A lower bound from overlapping impurity models for a 13-site piece of the square lattice in the Hubbard model

The sites, with one orbital each, lie on a square grid:

 1   2   3       4   5
 6   7   8   9  10  11
    12  13

The 16 nearest-neighbour bonds are 1–2–3, 4–5, 6–7–8–9–10–11, 12–13, 1–6, 2–7, 3–8, 4–10, 5–11, 7–12 and 8–13. The Hamiltonian is H = −Σ tᵢⱼhᵢⱼ + U Σ nᵢ↑nᵢ↓, where hᵢⱼ = Σσ (c†ᵢσ cⱼσ + h.c.) hops along a bond. The hopping tᵢⱼ is 0.3 on the diagonals 1–7, 2–6, 2–8, 3–7, 3–9, 4–9, 4–11, 5–10, 6–12, 7–13, 8–12 and 9–13, and 1 on the other bonds, with U = 6.

We bound E₀, the lowest energy of this finite lattice model with 11 electrons, by writing H as small impurity models plus free electrons.

Bounds are rounded outwards (lower ones down, upper ones up). Gaps and their percentages come from the printed numbers.

The one-electron levels are −3.358, −2.490, −1.575, −1.017, −0.355, 0.300, 0.366, 0.511, 1.003, 1.148, 1.461, 1.822 and 2.185, so 11 free electrons leave an open shell, with one in the orbital at 0.300. The best determinant found gives −7.493 and a matrix-product state of bond dimension 320 gives E₀ ≤ −9.543. The difference, 2.050, serves as the correlation energy.

Let P be the spin-summed density matrix of free electrons at a temperature τ. For τ = 1, the best of seven tried for single sites, the chemical potential is −0.33 and the occupations, each rounded from its full value, are 1.91, 1.79, 1.55, 1.33, 1.01, 0.70, 0.67, 0.60, 0.42, 0.37, 0.29, 0.21 and 0.15. In P, site i is tied to just one other orbital, its bath fᵢ ∝ Σ Pᵢⱼcⱼ over j ≠ i. Since 6n↑n↓ = 3(n − 1)² + 3(n − 1), we take from H, for each site, the two-orbital piece 3(nᵢ − 1)² − vΣσ(c†ᵢσfᵢσ + h.c.) + a(nᵢ − 1) + b(Σσ f†ᵢσfᵢσ − 1), with fᵢ normalized. What remains has no interaction, and the lowest energies of all the parts add up to a lower bound, although the fᵢ overlap. A piece's lowest energy is taken over all electron numbers. Below, fᵢ is row i of 100P, rounded and without its smallest entries; v, a and b are tuned; and the slack is the piece's mean in the trial state less its bound.

site | fᵢ ∝ | v | a | b | energy ≥ | slack
1 | 39c₆ + 36c₂ + 12c₇ − 6c₈ − 4c₁₃ − 3c₁₂ − 2c₉ | 0.59 | 1.52 | −0.01 | −0.4933 | 0.216
2 | 37c₃ + 36c₁ + 31c₇ + 13c₆ + 10c₈ − 6c₁₃ − 4c₁₂ − 3c₉ | 0.69 | 1.59 | −0.01 | −0.6468 | 0.265
3 | 37c₂ + 35c₈ + 12c₉ + 10c₇ − 6c₆ − 6c₁₂ − 2c₁₃ | 0.58 | 1.61 | 0.04 | −0.4846 | 0.187
4 | 38c₅ + 37c₁₀ + 14c₁₁ + 12c₉ − 2c₈ | 0.52 | 1.69 | −0.25 | −0.4568 | 0.210
5 | 38c₄ + 38c₁₁ + 13c₁₀ − 4c₉ | 0.59 | 1.59 | −0.28 | −0.5444 | 0.216
6 | 39c₁ + 35c₇ + 13c₂ + 11c₁₂ − 6c₃ − 4c₈ − 3c₉ − 3c₁₃ | 0.58 | 1.6 | −0.02 | −0.4912 | 0.202
7 | 35c₆ + 35c₁₂ + 31c₂ + 29c₈ + 12c₁ + 12c₁₃ + 10c₃ − 2c₉ − 2c₁₀ | 0.82 | 1.62 | −0.2 | −0.8865 | 0.329
8 | 36c₉ + 35c₃ + 35c₁₃ + 29c₇ + 11c₁₂ + 10c₂ − 6c₁ − 4c₆ − 2c₄ − 2c₁₁ | 0.79 | 1.68 | 0.01 | −0.8108 | 0.264
9 | 37c₁₀ + 36c₈ + 12c₃ + 12c₄ + 12c₁₃ − 4c₅ − 3c₂ − 3c₆ − 3c₁₂ − 2c₁ − 2c₇ | 0.66 | 1.62 | −0.02 | −0.6086 | 0.251
10 | 37c₄ + 37c₉ + 36c₁₁ + 13c₅ − 2c₇ | 0.67 | 1.6 | −0.18 | −0.6465 | 0.270
11 | 38c₅ + 36c₁₀ + 14c₄ − 2c₈ | 0.47 | 1.6 | −0.18 | −0.3647 | 0.184
12 | 39c₁₃ + 35c₇ + 11c₆ + 11c₈ − 6c₃ − 4c₂ − 3c₁ − 3c₉ | 0.58 | 1.63 | 0.09 | −0.4807 | 0.192
13 | 39c₁₂ + 35c₈ + 12c₇ + 12c₉ − 6c₂ − 4c₁ − 3c₆ − 2c₃ | 0.6 | 1.53 | −0.05 | −0.5137 | 0.206

The 13 pieces add up to at least −7.4286. H's one-body matrix less theirs has eigenvalues e = −2.475, −1.720, −1.614, −1.593 (twice), −1.590, −1.588, −1.582, −1.530, −1.457, −1.317, −0.952 and −0.808, and the remainder is Σ e(n − 1) over those orbitals, plus (U/2)(11 − 13) = −6. With 11 electrons Σ e(n − 1) is at least 0.238, so E₀ ≥ −6 + 0.238 − 7.4286 = −13.1906. The 13 pieces' slacks add up to 2.992, which is 82% of the 3.6476 between this and the upper bound.

With P unrounded, τ sets how far the baths reach. A piece can also be a bond with its baths (orthogonalized to it and each other), any one-body terms and tuned shares of U. Each bound is found and verified in about 0.3 s for sites and 1.8 s for bonds, and gaps are shares of the correlation energy.

τ | neighbours' share of Σ Pᵢⱼ², i ≠ j | E₀ ≥ from 13 sites | gap | E₀ ≥ from 16 bonds | gap
0.1 | 77% | −14.186 | 226% | −11.885 | 114%
0.2 | 80% | −13.936 | 214% | −11.815 | 111%
0.3 | 83% | −13.641 | 200% | −11.709 | 106%
0.5 | 87% | −13.254 | 181% | −11.489 | 95%
0.7 | 89% | −13.145 | 176% | −11.307 | 86%
1 | 91% | −13.145 | 176% | −11.149 | 78%
2 | 92% | −13.265 | 182% | −11.216 | 82%

Without baths, the bounds and gaps are −17.283 (378%) for sites, −15.074 (270%) for bonds, −13.433 (190%) for triples and −11.468 (94%) for connected sets of four. At best, −11.149 ≤ E₀ ≤ −9.543. At other U, the best of those temperatures give:

U | best determinant | E₀ ≤ | τ | E₀ ≥ from sites | gap | τ | E₀ ≥ from bonds | gap
0.5 | −16.1581 | −16.2018 | 0.1 | −16.4445 | 555% | 0.1 | −16.3090 | 245%
1 | −15.035 | −15.209 | 0.1 | −15.803 | 341% | 0.1 | −15.483 | 157%
2 | −12.842 | −13.500 | 0.3 | −14.927 | 217% | 1 | −14.132 | 96%
4 | −9.368 | −11.056 | 0.7 | −13.805 | 163% | 1 | −12.250 | 71%
8 | −6.400 | −8.568 | 1 | −12.689 | 190% | 1 | −10.455 | 87%